Lowest energy at 6 flux quanta per cell in a rectangular lattice with plane group p2mm

A spinless charge in the infinite plane has H = (−i∇ − A)² + V, with

V = −0.05 C₁ − 0.05 C₂
C₁ = cos y
C₂ = cos x cos y

The coordinates are the phases bᵢ·r of the cell's reciprocal basis, so ∇² = ∂x² + 0.75∂y², with energies in units of ħ²b₁²/2m. Reciprocal vectors G = (h, j) have integer entries, and |G|² = h² + 0.75j². Lengths are in units of 1/b₁. The field B = curl A is uniform, and B times the cell's area is 2π × 6. Bound the bottom E₀ of the spectrum.

Bounds are rounded outwards (lower ones down, upper ones up) unless marked ≈, and the factors exp(−X/2) and √(1 − exp(−X)) below are rounded up. Percentages come from the printed numbers.

The cell's area is 4π²/√0.75, so B ≈ 0.82699334, and without V the Landau levels are (2n + 1)B. Term by term, V ≥ v = −(0.05×1 + 0.05×1) = −0.1. Hence E₀ ≥ B + v ≥ 0.7269. By the diamagnetic inequality, E₀ is also at least its value with no field, which plane waves put above −0.0021. To mix the two, let K = (−i∇ − A)² ≥ B and write H = 0.9K + (0.1K + V). The bracket is at least the bottom of −0.1∇² + V, which plane waves put above −0.0193. So E₀ ≥ 0.9B − 0.0193 ≥ 0.7249, which gains nothing.

Let P project on the lowest Landau level. It turns a wave exp(iG·r) into exp(−X/2) times a unitary, with X = |G|²/2B. These are the waves of V and V²:

wave | G² | sum of coefficients' sizes ≤ | X | exp(−X/2) ≤
C₁ | 0.75 | 1 | 0.453 | 0.798
C₂ | 1.75 | 1 | 1.05805 | 0.590
C₃ = cos x | 1 | 1 | 0.6046 | 0.740
C₄ = cos 2y | 3 | 1 | 1.814 | 0.404
C₅ = cos 2x | 4 | 1 | 2.42 | 0.299
C₆ = cos x cos 2y | 4 | 1 | 2.42 | 0.299
C₇ = cos 2x cos 2y | 7 | 1 | 4.23 | 0.121

So ‖PVP‖ ≤ 0.05×0.798 + 0.05×0.59 = 0.0694. Each wave leaks out of the level with amplitude √(1 − exp(−X)), so the squared coupling to higher levels is at most (0.05×0.604 + 0.05×0.809)² ≤ 0.00500. It's also at most ‖PV²P‖, and
V² = 0.001875 + 0.0025 C₃ + 0.001875 C₄ + 0.000625 C₅ + 0.0025 C₆ + 0.000625 C₇
makes that at most 0.001875 + 0.0025×0.74 + 0.001875×0.404 + 0.000625×0.299 + 0.0025×0.299 + 0.000625×0.121 ≤ 0.00550. The two blocks of H are at least B − 0.0694 ≥ 0.75759 and 3B + v ≥ 2.38098. The 2×2 matrix with that diagonal and squared coupling 0.005 gives E₀ ≥ 0.7545, the best so far. From above, the level's Gaussian state damps each wave by exp(−X). Centred at (0, 0)π, where C₁ ≈ 1.00 and C₂ ≈ 1.00, it gives E₀ ≤ 0.7779.

The unitaries for (1, 0) and (0, 1) commute up to exp(±2πi × 1/6), so they reduce to 6×6 clock and shift matrices, times phases exp(iθ₁) and exp(iθ₂). Now let P keep N levels. At each θ, Ritz's method gives an upper bound. Any E < (2N + 1)B + v is a lower one if no eigenvalue falls below it on subtracting [PV²P − (PVP)²]/[(2N + 1)B + v − E] (Schur). The best state's energy is stationary in θ, so a grid of half-spacing δ misses it by at most ½Σ|V(G)|(|h| + |j|)²δ² ≈ 0.125δ², an allowance that the lower bounds include.

N | (2N + 1)B + v | E₀ ≥ | E₀ ≤ | width/(B − E₀) | allowance for θ | time
1 | 2.38 | 0.77573 | 0.77650 | 1.5% | 1.2×10⁻⁵ | 0.8 s
2 | 4.03 | 0.775846 | 0.775947 | 0.20% | 1.2×10⁻⁵ | 1.0 s
4 | 7.34 | 0.775851 | 0.775866 | 0.029% | 1.2×10⁻⁵ | 2.7 s

So 0.775851 ≤ E₀ ≤ 0.775866, and the lattice lowers the energy by between 0.051127 and 0.051143. The lowest level's upper bound alone finds 99% of the proved 0.051127. At other fields:

flux quanta | B | E₀ | B − E₀
0 | 0 | [−0.0021, −0.0020] | [0.0020, 0.0021]
3 | 0.413497 | [0.3797, 0.3798] | [0.0336, 0.0338]
6 | 0.82699334 | [0.775851, 0.775866] | [0.051127, 0.051143]
12 | 1.65399 | [1.5837, 1.5840] | [0.0699, 0.0703]